Ground state of 22 particles with the Riesz repulsion 1/r² on a cone

22 identical classical particles lie on the cone z = 0.5ρ, ρ ≤ 1 (ρ is the distance from the z axis). Each of the 231 pairs adds v = 1/r², with r the straight-line distance. Enclose the lowest energy E₀ over all configurations.

Bounds, including the cost of any other n, are rounded outwards (lower ones down, upper ones up). Gaps come from the printed bounds.

The tangent in r² at r = 1.45 gives v ≥ 0.95124 − 0.22622r² (rounded outwards). All points lie in a ball of squared radius 1, so Σ_pairs r² ≤ 484, and E₀ ≥ 110. A regular 22-gon at ρ = 1 has the distances 0.285, 0.563, 0.831, 1.081, 1.31, 1.511, 1.683, 1.819, 1.919, 1.98, 2. Unrounded, they give v = 12.34, 3.150, 1.449, 0.8553, 0.5830, 0.4377, 0.3533, 0.3021, 0.2716, 0.2552, 0.2500, so E₀ ≤ 443.

The best of 600 numerical descents (point group C3v), with its particles grouped by place on the meridian, and with distances and energies from the unrounded positions:
particles | ρ | z | azimuths φ (°) | nearest r | Σv within
1 | 0 | 0 | – | 0.599 | 0
6 | 0.537 | 0.268 | 24 84 144 204 264 324 | 0.52 to 0.54 | 30.374
15 | 1 | 0.5 | 0 24 48 72 96 120 144 168 192 216 240 264 288 312 336 | 0.414 | 140.010
Pairs between rows add 16.663 (1 with 2), 12.000 (1 with 3), 111.787 (2 with 3). The total, verified and rounded up, gives E₀ ≤ 310.84.

Let K(x, x′) = Σ_m K_m(s, s′) cos m(φ − φ′), s being the place on the meridian. If each K_m is a positive semidefinite form in a few functions of s, then Σ_ij K, with i = j included, is a sum of squares. Subtracting it and sharing the one-body terms among the pairs gives E₀ ≥ 231 min [v − 2K(x, x′) + W(x) + W(x′)] with W = −K(x, x)/21. With functions adapted to the trial configuration above, a semidefinite program picks K at sampled positions, and the minimum is then bounded rigorously on small cells that cover all positions. Its dual, the relaxed optimum, is a pair distribution that no configuration need have. The table gives its (uncertified) particle count and mean z in zones cut midway between the rows above. Gaps are relative to 22a|v′(a)| = 258, with a = 0.413 the median nearest distance.
functions for m = 0, 1, … | relaxed optimum | lower bound | gap | seconds
4 2 1 1 1 | 0.06 at 0.04, 2.9 at 0.2, 19.04 at 0.5 | 224.8 | 33% | 6.4
5 3 2 2 1 1 1 | 0.75 at 0.04, 3.5 at 0.23, 17.75 at 0.5 | 272.9 | 15% | 6.4
6 4 4 3 3 2 2 2 1 1 1 | 1 at ≈0, 5.37 at 0.26, 15.63 at 0.5 | 306.90 | 1.5% | 9.3
8 6 6 5 5 4 4 3 3 3 2 2 1 1 1 1 | 1 at ≈0, 6 at 0.27, 15 at 0.5 | 310.67 | 0.066% | 8.2
11 9 8 8 7 7 6 6 5 5 4 4 3 3 3 2 2 1 1 1 1 1 | 1 at ≈0, 6 at 0.27, 15 at 0.5 | 310.69 | 0.058% | 12

A harmonic costs nothing on a thin ring where its own sum vanishes. On the trial's largest row, the unrounded angles give Σ_ij cos m(φ − φ′) = 0, 0, 3×10⁻⁵, 0, 0, 0.01, 0, 0, 0.02, 0, 0, 0.0004, 0, 0 for m = 1 to 14. Most of the best kernel's gap of 0.15 is lost in passing from sampled positions to whole cells.

The number n of particles with z < 0.140625 is 1 in the trial and 1 in the best kernel's relaxed optimum. Once n is fixed, pairs with two, one or no particles there can have separate minima. For n = 1 a new kernel gives 21 × 1.35507 + 210 × 1.34403 ≥ 310.70. One more kernel is made for n = 0 and one for n = 2 to 22 together (47 s in all), and each n takes the best bound from any kernel, the earlier ones included:
n | E, at least
0 | 316.23
1 | 310.70
2 | 314.57
3 | 318.37
4 to 22 | 321.96
Every ground state thus has n = 1, and any other n costs at least 3.7 more. In all, 310.70 ≤ E₀ ≤ 310.84, a gap of 0.054% against the tangent's 78%.